A one-dimensional mixture of two Bose gases and two Fermi gases with contact repulsion

Spinless particles fill an infinite line, with ħ = 1, total density 1 and pair potentials λc δ(x − x′). We bound the ground-state energy per particle, E, at λ = 0.05, 0.1, 0.5 and 5.

Species | Density | Mass | c with A | c with B | c with C | c with D
A (boson) | 0.5 | 1 | 3 | 4 | 2 | 2
B (boson) | 0.2 | 1 | 4 | 4 | 3 | 3
C (fermion) | 0.2 | 2 | 2 | 3 | – | 3
D (fermion) | 0.1 | 1 | 2 | 3 | 3 | –

Bounds on E and e(γ) are rounded outwards (lower ones down, upper ones up). Gaps come from the printed numbers.

A Lieb–Liniger gas of density n, inverse mass μ and coupling g has the energy density μn³e(γ)/2, with γ = g/(μn). Here e rises from γ at weak coupling to π²/3, and is enclosed from its integral equation, at the unrounded γ. The lowest state of any symmetry is bosonic, so this is a lower bound for any set of species that share μ and g. Split H into such pieces, where the μ's of those that hold a species add to at most its 1/mass, and the g's of those that hold a pair to at most its λc. The pieces' energies add to a lower bound. Like fermions never meet, so their coupling counts as ∞.

λ | Piece | n | μ | g | γ | e(γ) ≥ | Energy
0.05 | ABCD | 1 | 0.31 | 0.1 | 0.323 | 0.2515 | 0.03898
0.05 | BCD | 0.5 | 0.065 | 0.05 | 1.54 | 0.8778 | 0.00357
0.05 | AB | 0.7 | 0.621 | 0.05 | 0.115 | 0.09932 | 0.01058
0.05 | C | 0.2 | 0.125 | ∞ | ∞ | 3.289 | 0.00164
0.05 | D | 0.1 | 0.625 | ∞ | ∞ | 3.289 | 0.00103
So E ≥ 0.0558. Unused coupling: AB 0.05.
0.1 | ABCD | 1 | 0.42 | 0.2 | 0.476 | 0.3512 | 0.07375
0.1 | BCD | 0.5 | 0.08 | 0.1 | 2.50 | 1.211 | 0.00606
0.1 | AB | 0.7 | 0.5 | 0.1 | 0.286 | 0.2261 | 0.01939
0.1 | D | 0.1 | 0.5 | ∞ | ∞ | 3.289 | 0.00082
So E ≥ 0.1000. Unused coupling: AB 0.1.
0.5 | ABCD | 1 | 0.489 | 1 | 2.04 | 1.065 | 0.2604
0.5 | BCD | 0.5 | 0.011 | 0.5 | 90.9 | 3.149 | 0.0022
0.5 | AB | 0.7 | 0.5 | 0.5 | 1.43 | 0.8327 | 0.0714
0.5 | D | 0.1 | 0.5 | ∞ | ∞ | 3.289 | 0.0008
So E ≥ 0.334. Unused coupling: AB 0.5.
5 | ABCD | 1 | 0.5 | 7.5 | 15.0 | 2.5719 | 0.6430
5 | ABD | 0.8 | 0.27 | 2.46 | 11.4 | 2.4002 | 0.1659
5 | AB | 0.7 | 0.227 | 5 | 31.5 | 2.9100 | 0.1133
5 | A | 0.5 | 0.003 | 0.04 | 26.7 | 2.8493 | 0.0005
5 | B | 0.2 | 0.003 | 5.04 | 8400 | 3.2883 | 0.00004
5 | D | 0.1 | 0.23 | ∞ | ∞ | 3.2898 | 0.0004
So E ≥ 0.923. Unused coupling: AB 5.04, AC 2.5, AD 0.04, BC 7.5, BD 5.04, CD 7.5.

From above, a group of species shares one Lieb–Liniger wavefunction, with μ averaged over its particles and g over its pairs. Groups that overlap are independent, and add the mean field λc n n′ for each two of their species. Separate domains divide the line; n is then the density inside one, and its energy is weighted by its share.

λ | Group | Domain (share) | n | μ | g | γ | e(γ) ≤ | Energy
0.05 | AB | 1 (1) | 0.7 | 1 | 171/980 | 0.249 | 0.2005 | 0.03439
0.05 | C | 1 (1) | 0.2 | 0.5 | ∞ | ∞ | 3.290 | 0.00658
0.05 | D | 1 (1) | 0.1 | 1 | ∞ | ∞ | 3.290 | 0.00165
Mean field adds 0.02700, so E ≤ 0.0697.
0.1 | A | 1 (0.78) | 25/39 | 1 | 0.3 | 0.468 | 0.3462 | 0.03556
0.1 | C | 1 (0.78) | 10/39 | 0.5 | ∞ | ∞ | 3.290 | 0.01082
0.1 | D | 1 (0.78) | 5/39 | 1 | ∞ | ∞ | 3.290 | 0.00270
0.1 | B | 2 (0.22) | 10/11 | 1 | 0.4 | 0.440 | 0.3286 | 0.02716
Mean field adds 0.04615, so E ≤ 0.1224.
0.5 | A | 1 (0.78) | 25/39 | 1 | 1.5 | 2.34 | 1.163 | 0.1195
0.5 | CD | 1 (0.78) | 5/13 | 2/3 | ∞ | ∞ | 3.290 | 0.0487
0.5 | B | 2 (0.22) | 10/11 | 1 | 2 | 2.20 | 1.118 | 0.0924
Mean field adds 0.1923, so E ≤ 0.453.
5 | A | 1 (0.5) | 1 | 1 | 15 | 15.0 | 2.572 | 0.6430
5 | B | 2 (0.21) | 20/21 | 1 | 20 | 21.0 | 2.748 | 0.2493
5 | C | 3 (0.18) | 10/9 | 0.5 | ∞ | ∞ | 3.290 | 0.2031
5 | D | 4 (0.11) | 10/11 | 1 | ∞ | ∞ | 3.290 | 0.1360
So E ≤ 1.232.

Method | λ = 0.05 | λ = 0.1 | λ = 0.5 | λ = 5
E ≥, pieces of one species (0.03 s per λ) | 0.0255 | 0.0390 | 0.101 | 0.201
E ≥, pieces of up to two species (0.09 s) | 0.0403 | 0.0672 | 0.209 | 0.499
E ≥, pieces of up to three species (0.1 s) | 0.0514 | 0.0916 | 0.303 | 0.827
E ≥, pieces of up to four species (0.2 s) | 0.0558 | 0.1000 | 0.334 | 0.923
E ≤, all independent | 0.0726 | 0.1331 | 0.572 | 4.902
E ≤, one group | 1.4805 | 1.4805 | 1.481 | 1.481
E ≤, all apart | 0.1668 | 0.2399 | 0.569 | 1.232
E ≤, best grouping | 0.0697 | 0.1224 | 0.453 | 1.232
best gap/upper bound | 20% | 18% | 26% | 25%